The order of the low levels of LiHeH⁴⁺ (isosceles triangle with apex angle 30°, R = 1.25 bohr)

Two electrons move in the continuum around fixed nuclei: He and H are each a distance R from Li, at an angle of 30°, where R = 1.25. In atomic units Ĥ = h₁ + h₂ + 1/r₁₂, with h = −∇²/2 − 2/r_He − 3/r_Li − 1/r_H. Energies omit the nuclear repulsion, 2/0.647 + 3/1.25 + 6/1.25 ≈ 10.291. The point group is Cs, with He at (0.66, 0, 0), Li at (−0.57, −0.20, 0) and H at (0.40, 0.59, 0). Levels are numbered 1¹A′, 2¹A′, … in each sector. How much of their order can be proved?

Bounds are rounded outwards (lower ones down, upper ones up). Gaps come from the printed numbers.

The states of h below −0.91 are counted by the eigenvalues above 1 of its Birman–Schwinger kernel. Expanding that in 1950 Sturmians, with a bound on the rest, shows that eigenvalue number 30 is at most 0.958, so there are only 29: 19×a′ + 10×a″. Gaussian orbitals |i⟩ approximate those, and 5×a′ + 2×a″ more allow for correlation. Bounds on their residuals prove h ≥ Σ eᵢ|i⟩⟨i| − 0.91(1 − P), where P projects on all 36. These are the main ones used below, with their radius about the centre of charge, their mean inverse distance from each kind of centre (which shows where they sit) and their e:

orbital | √⟨r²⟩ | ⟨1/r_He⟩ | ⟨1/r_Li⟩ | ⟨1/r_H⟩ | e
1a′ | 0.759 | 1.06 | 2.65 | 0.99 | −7.102
2a′ | 0.916 | 2.05 | 1.32 | 1.51 | −5.439
3a′ | 1.24 | 0.98 | 0.88 | 1.12 | −3.393
1a″ | 1.31 | 0.84 | 0.90 | 0.82 | −3.184
4a′ | 1.8 | 0.63 | 0.80 | 0.61 | −2.609
5a′ | 1.6 | 0.90 | 0.89 | 0.79 | −2.363

Without repulsion a configuration has its bare energy, the sum of its e. A state with an electron outside P is only known to lie above −7.102 − 0.91 = −8.012, a ceiling on every bound from these orbitals. Bazley's projection restores part of the repulsion: by Cauchy–Schwarz, 1/r₁₂ is at least the operator that is (Q r₁₂ Q)⁻¹ on a set Q of configurations and 0 elsewhere, so that replacement lowers every level. Here Q holds all 1296 products, and the true Ĥ in the same space gives upper bounds (30 s). Each gap is relative to the level's distance below the one-electron ion at −7.096.

level | leading configuration (uncertified) | its bare energy | lower | upper | gap
1¹A′ | (1a′)² 92% | −7.102 − 7.102 = −14.204 | −12.833 | −12.738 | 1.7%
1³A′ | 1a′ 2a′ over 99% | −7.102 − 5.439 = −12.541 | −11.748 | −11.723 | 0.54%
2¹A′ | 1a′ 2a′ 91% | −7.102 − 5.439 = −12.541 | −11.276 | −11.140 | 3.4%
2³A′ | 1a′ 3a′ 98% | −7.102 − 3.393 = −10.495 | −9.741 | −9.714 | 1.0%
3¹A′ | (2a′)² 61% | −5.439 − 5.439 = −10.878 | −9.715 | −9.620 | 3.8%
4¹A′ | 1a′ 3a′ 62% | −7.102 − 3.393 = −10.495 | −9.641 | −9.576 | 2.6%
1³A″ | 1a′ 1a″ 98% | −7.102 − 3.184 = −10.286 | −9.537 | −9.513 | 0.99%
1¹A″ | 1a′ 1a″ 95% | −7.102 − 3.184 = −10.286 | −9.447 | −9.399 | 2.1%
3³A′ | 1a′ 4a′ 96% | −7.102 − 2.609 = −9.711 | −9.105 | −9.086 | 0.95%
5¹A′ | 1a′ 4a′ 89% | −7.102 − 2.609 = −9.711 | −9.044 | −9.004 | 2.1%
4³A′ | 1a′ 5a′ 82% | −7.102 − 2.363 = −9.465 | −8.824 | −8.791 | 1.9%

The same calculation puts every other level at −8.755 or above, so exactly 6·1 + 5·3 = 21 states lie lower, counting each level's spin and spatial degeneracy. The proved order is 1¹A′ < 1³A′ < 2¹A′ < {2³A′, 3¹A′, 4¹A′} < 1³A″ < 1¹A″ < 3³A′ < 5¹A′ < 4³A′, with chains of overlapping enclosures in braces. Within braces, 2³A′ lies below 4¹A′.

Separate Temple–Lehmann bounds with correlated Gaussians narrow 1¹A′ to [−12.744869, −12.744724], 1³A′ to [−11.7247681, −11.7246772] and 1³A″ to [−9.516738, −9.516050].

Where one configuration makes up at least half of both a triplet and a singlet of the same symmetry, the best of these enclosures test Hund's rule. The means are those of the pure configuration in each spin:

configuration | levels | ⟨r₁₂⟩ | ⟨1/r₁₂⟩ | singlet − triplet | lower level
1a′ 2a′ | 1³A′, 2¹A′ | 1.37, 1.01 | 0.819, 1.40 | [0.4486772, 0.5847681] | triplet
1a′ 3a′ | 2³A′, 4¹A′ | 1.45, 1.31 | 0.802, 0.975 | [0.073, 0.165] | triplet
1a′ 1a″ | 1³A″, 1¹A″ | 1.46, 1.33 | 0.801, 0.968 | [0.069050, 0.117738] | triplet
1a′ 4a′ | 3³A′, 5¹A′ | 1.80, 1.76 | 0.657, 0.787 | [0.042, 0.101] | triplet